Bazley's bounds for two particles on a 4-sphere, with inverse-quartic repulsion

Two spin-½ fermions on the surface of a 4-sphere in ℝ⁵ have H = −½(∇₁² + ∇₂²) + V, with V = 2/r⁴ along the chord r, for unit radius. E is the lowest level of symmetry ³D°, whose states are functions of r times (x₁y₂ − x₂y₁)(z₁ + z₂) + (x₁z₂ − x₂z₁)(y₁ + y₂).

Bounds are rounded outwards (lower ones down, upper ones up); a tiny safety margin can shift even round values. Gaps and other percentages come from the printed numbers.

Write the state as f(r) times the free state with orbital momenta 1 and 2. On f, H = 7 + K + V, and means ⟨…⟩ have the weight r⁵(4 − r²)³ on [0, 2]. Here Krᵏ = ¼k(k + 12) rᵏ − k(k + 4) rᵏ⁻², so Kr² = −12 + 7r². ⟨Krᵏ⟩ = 0 gives ⟨r⁻⁴⟩ = 15/16, ⟨r⁻²⟩ = 3/4, ⟨r²⟩ = 12/7, ⟨r⁴⟩ = 24/7, ⟨r⁶⟩ = 160/21 and ⟨r⁸⟩ = 128/7.

K has eigenfunctions f₀ = 1 and f₁ = 1 − (7/12)r², at 0 and 7, and ⟨f₁²⟩ = ⟨1 − (7/6)r² + (49/144)r⁴⟩ = 1 − 2 + 7/6 = 1/6. If P projects on the first n, Schwarz's inequality gives Bazley's V ≥ P(PV⁻¹P)⁻¹P. K plus this smaller operator is an n × n matrix with all other levels untouched, so its levels are lower bounds. V⁻¹ = r⁴/2 needs
⟨f₀|r⁴|f₀⟩ = ⟨r⁴⟩ = 24/7
⟨f₀|r⁴|f₁⟩ = ⟨r⁴ − (7/12)r⁶⟩ = 24/7 − 40/9 = −64/63
⟨f₁|r⁴|f₁⟩ = ⟨r⁴ − (7/6)r⁶ + (49/144)r⁸⟩ = 24/7 − 80/9 + 56/9 = 16/21.
Normalized, V⁻¹ ≈ [[1.714, −1.244], [−1.244, 2.286]], which is inverted before rounding.
n = 1 gives the level 2/(24/7) ≈ 0.583 < 7, so E − 7 ≥ 0.583.
For n = 2, inverting and adding K gives [[0.9643, 0.5249], [0.5249, 7.7232]], with lowest eigenvalue 4.34375 − √(3.37945² + 0.5249²) ≈ 0.924 < 16, so E − 7 ≥ 0.923.

From above, ⟨1/r⁴ − (7/12)/r²⟩ = 15/16 − 7/16 = 1/2 and ⟨1/r⁴ − (7/6)/r² + 49/144⟩ = 15/16 − 7/8 + 49/144 = 29/72 give the Ritz matrix [[1.875, 2.449], [2.449, 11.833]], with lowest eigenvalue 6.854 − √(4.979² + 2.449²) ≈ 1.305. Here are the bounds on E − 7, with gaps relative to V's shift of this level, about 1.18.
n | lower | upper | gap
1 | 0.583 | 1.876 | 110%
2 | 0.923 | 1.306 | 32%
4 | 1.134 | 1.187 | 4.5%
8 | 1.1742 | 1.1753 | 0.093%
16 | 1.175031 | 1.175081 | 0.0042%
32 | 1.17505987 | 1.17506000 | 1.1×10⁻⁵%
The last step divides the gap by 0.0042/(1.1×10⁻⁵) ≈ 382, and 25% of the rest is the lower bound's, measured from the middle of the final enclosure. Inner projections and Rayleigh–Ritz on 24 powers of r, odd ones included (0.23 s), give 1.1750599014 ≤ E − 7 ≤ 1.1750599029. Altogether 8.1750599014 ≤ E ≤ 8.1750599029.